OHe⁹⁺ at a bond length of 0.6, 4dπ state: a lower bound for an excited state, by cutting at its nodes

An electron moves around two fixed nuclei on the z axis: A, of charge 8, at z = −0.3, and B, of charge 2, at z = 0.3. Its distances are a from A and b from B. In atomic units, without the constant Coulomb energy between A and B,
  H = −∇²/2 + V, with V = −8/a − 2/b.
Use the prolate spheroidal coordinates λ = 5(a + b)/3 and μ = 5(a − b)/3, and let p = λ² − μ², so that λ ≥ 1, −1 ≤ μ ≤ 1 and V = 20μ/p − 100λ/(3p). The eigenfunctions with angular momentum 1 about the axis can be taken to be (x + iy) times a function of λ times a function of μ. E is the energy of the one with one node in λ and one node in μ, named here by its united-atom limit. Numerically, E ≈ −3.14638 (computed). The task is to prove E ≥ −3.15 without a basis set.

With the factor x + iy taken out, 0.18p(H + 3.15) acts as the sum of
  L = −(λ² − 1)∂²/∂λ² − 4λ∂/∂λ + 0.567λ² − 6λ and
  M = −(1 − μ²)∂²/∂μ² + 4μ∂/∂μ + 3.6μ − 0.567μ².
Let F be L's eigenvalue with one node, and G be M's with one node. If −3.15 is replaced by a higher energy, F + G falls, because p > 0, and it vanishes at E. So the claim is that F + G ≥ 0. Numerically F ≈ −3.8817 and G ≈ 3.8942, so the two lower bounds can afford to lose 0.0125 between them.

To bound an eigenvalue with n nodes, cut the range at any n points. Vanishing there is n conditions, so by the min–max principle the eigenvalue is at least the lowest of the pieces' own lowest eigenvalues, for functions that vanish at the cuts. Nothing is lost if the cuts are at the true nodes. By Barta's inequality, a piece's lowest eigenvalue is at least the infimum of w = Lφ/φ, or Mφ/φ, for any smooth φ that is positive inside it. Take φ to be exp(−S) times a factor that vanishes at the cuts, with separate coefficients in S on each piece. Each round works on one variable, and first tries moving its cuts, if any are free to move. If there are none, or that wins back too little of the loss, it adds a term instead. The terms to try are drawn at random from a short list, with some constants sized from the computed mean of λ on its outermost piece. They are judged by the total over the pieces, since moving the cuts can share out a gain. Optimized values are only computed. The losses come from the printed numbers, as does the final percentage, which is rounded up.

A hydrogen-like 4d orbital with this energy has its radial node at r ≈ 1.20. At that distance from the axis in the midplane, λ = √(1 + 100r²/9), so first cut at λ = 4.1.
On 1 ≤ λ ≤ 4.1, with φ = (4.1 − λ) exp(−αλ),
  w = −α²(λ² − 1) + (4α − 6)λ + 0.567λ² − 2α(λ² − 1)/(4.1 − λ) + 4λ/(4.1 − λ).
The best choice is α ≈ 0.375, for which inf w ≈ −4.66.
On λ ≥ 4.1, with φ = (λ − 4.1) exp(−αλ),
  w = −α²(λ² − 1) + (4α − 6)λ + 0.567λ² + 2α(λ² − 1)/(λ − 4.1) − 4λ/(λ − 4.1).
The best choice is α ≈ 0.618, for which inf w ≈ −4.45.

First cut μ at the node of the united atom's spherical harmonic, μ = 0.
On −1 ≤ μ ≤ 0, with φ = −μ exp(−αμ),
  w = 2α(1 − μ²)/μ + 4 − α²(1 − μ²) + (3.6 − 4α)μ − 0.567μ².
The best choice is α ≈ 0.000, for which inf w ≈ −0.2.
On 0 ≤ μ ≤ 1, with φ = μ exp(−αμ),
  w = 2α(1 − μ²)/μ + 4 − α²(1 − μ²) + (3.6 − 4α)μ − 0.567μ².
The best choice is α ≈ 0.241, for which inf w ≈ 5.8.

Round 1. The bounds lose 0.78 on F and 4.1 on G, so work on G. The lowest piece is −1 ≤ μ ≤ 0. A piece's level rises as it shrinks, so adjust the cut numerically, towards equal bounds. Rounded, the new cut is at μ = −0.277, and inf w on the pieces is 3.766 and 3.765.

Round 2. The bounds lose 0.78 on F and 0.13 on G, so work on F. An attempt to move the cut gains little. The piece whose bound is furthest below its own computed level is λ ≥ 4.1, where the best S is about 0.62λ, for which w is 11.06, −3.44, −4.22, 6.52 and 70.91 at λ = 4.3, 5.6, 8.1, 14.3 and 26.7. Try another term in S:
  term | inf w on each piece
  1/λ | −4.319, −3.781
  1/(10 + λ) | −4.212, −3.740
  λ³ | −4.385, −4.447
  λ² | −4.288, −4.447
  1/(1 + λ) | −4.109, −3.674
On the unbounded piece, λ² or λ³ would send w to −∞, so neither is ever used there, and the last entry in such a row is just the old bound.
Keep 1/(1 + λ), which has the highest total, so that S = αλ + β/(1 + λ).

Round 3. The bounds lose 0.23 on F and 0.13 on G, so work on F. The lowest piece is 1 ≤ λ ≤ 4.1. A piece's level rises as it shrinks, so adjust the cut numerically, towards equal bounds. Rounded, the new cut is at λ = 4.04, and inf w on the pieces is −3.992 and −3.960.

Round 4. The bounds lose 0.11 on F and 0.13 on G, so work on G. An attempt to move the cut gains little. The piece whose bound is furthest below its own computed level is −0.277 ≤ μ ≤ 1, where the best S is about 0.6001μ, for which w is 3.97, 3.97, 3.94, 3.90 and 3.80 at μ = −0.2, 0.1, 0.4, 0.6 and 0.9. Try another term in S:
  term | inf w on each piece
  μ³ | 3.846, 3.883
  1/(2 − μ) | 3.852, 3.903
  μ⁴ | 3.840, 3.877
  1/(2 + μ) | 3.844, 3.899
Keep 1/(2 − μ), which has the highest total, so that S = αμ + β/(2 − μ).

Round 5. The bounds lose 0.11 on F and 0.042 on G, so work on F. An attempt to move the cut gains little. The piece whose bound is furthest below its own computed level is λ ≥ 4.04, where the best S is about 0.6778λ + 3.82/(1 + λ), for which w is −3.47, −3.74, −3.94, 0.04 and 31.04 at λ = 4.2, 5.5, 8, 14.3 and 26.6. Try another term in S:
  term | inf w on each piece
  ln(1 + λ) | −3.929, −3.783
  1/(10 + λ) | −3.930, −3.782
  λ³ | −3.949, −3.960
  λ² | −3.939, −3.960
  ln(λ) | −3.980, −3.784
Keep ln(1 + λ), whose unrounded total is as high as any, so that S = αλ + β/(1 + λ) + γ ln(1 + λ).

Round 6. The bounds lose 0.047 on F and 0.042 on G, so work on F. The lowest piece is 1 ≤ λ ≤ 4.04. A piece's level rises as it shrinks, so adjust the cut numerically, towards equal bounds. Rounded, the new cut is at λ = 4.0168, and inf w on the pieces is −3.8832 and −3.8829.

Round 7. The bounds lose 0.0015 on F and 0.042 on G, so work on G. The lowest piece is −1 ≤ μ ≤ −0.277. A piece's level rises as it shrinks, so adjust the cut numerically, towards equal bounds. Rounded, the new cut is at μ = −0.2795, and inf w on the pieces is 3.8831 and 3.8830.

Round 8. The bounds lose 0.0015 on F and 0.011 on G, so work on G. An attempt to move the cut gains little. The piece whose bound is furthest below its own computed level is −0.2795 ≤ μ ≤ 1, where the best S is about 0.6237μ − 0.09/(2 − μ), for which w is 3.925, 3.912, 3.890, 3.883 and 3.949 at μ = −0.2, 0.1, 0.4, 0.6 and 0.9. Try another term in S:
  term | inf w on each piece
  ln(1 + μ²) | 3.8846, 3.8975
  μ³ | 3.8846, 3.8922
  μ² | 3.8846, 3.8986
Keep μ², which has the highest total, so that S = αμ + β/(2 − μ) + γμ².

Round 9. The bounds lose 0.0015 on F and 0.0096 on G, so work on G. The lowest piece is −1 ≤ μ ≤ −0.2795. A piece's level rises as it shrinks, so adjust the cut numerically, towards equal bounds. Rounded, the new cut is at μ = −0.28024, and inf w on the pieces is 3.8940 and 3.8939.

The bounds are now about −3.8832 and 3.8939, whose sum is safely positive. So it is enough to prove F ≥ −3.89 and G ≥ 3.89. On each piece, try subsets of the terms, and keep the fewest that leave room for rounding. Round their coefficients one at a time, optimizing the rest again. With these rounded coefficients, each piece's inequality is one for a polynomial on an interval, and is proved by Bernstein subdivision:
  1 ≤ λ ≤ 4.0168: φ = (4.0168 − λ) exp(−S) with S = 0.732λ + 1.08/(1 + λ) − 0.8 ln(1 + λ) gives w ≥ −3.89
  λ ≥ 4.0168: φ = (λ − 4.0168) exp(−S) with S = 0.7518λ + 0.74/(1 + λ) − 0.96 ln(1 + λ) gives w ≥ −3.89
  −1 ≤ μ ≤ −0.28024: φ = (−0.28024 − μ) exp(−S) with S = 0.6μ − 0.013μ² gives w ≥ 3.89
  −0.28024 ≤ μ ≤ 1: φ = (0.28024 + μ) exp(−S) with S = 0.603μ − 0.01/(2 − μ) − 0.014μ² gives w ≥ 3.89
Hence F + G ≥ 0, and E ≥ −3.15, which is within 0.12% of the computed E.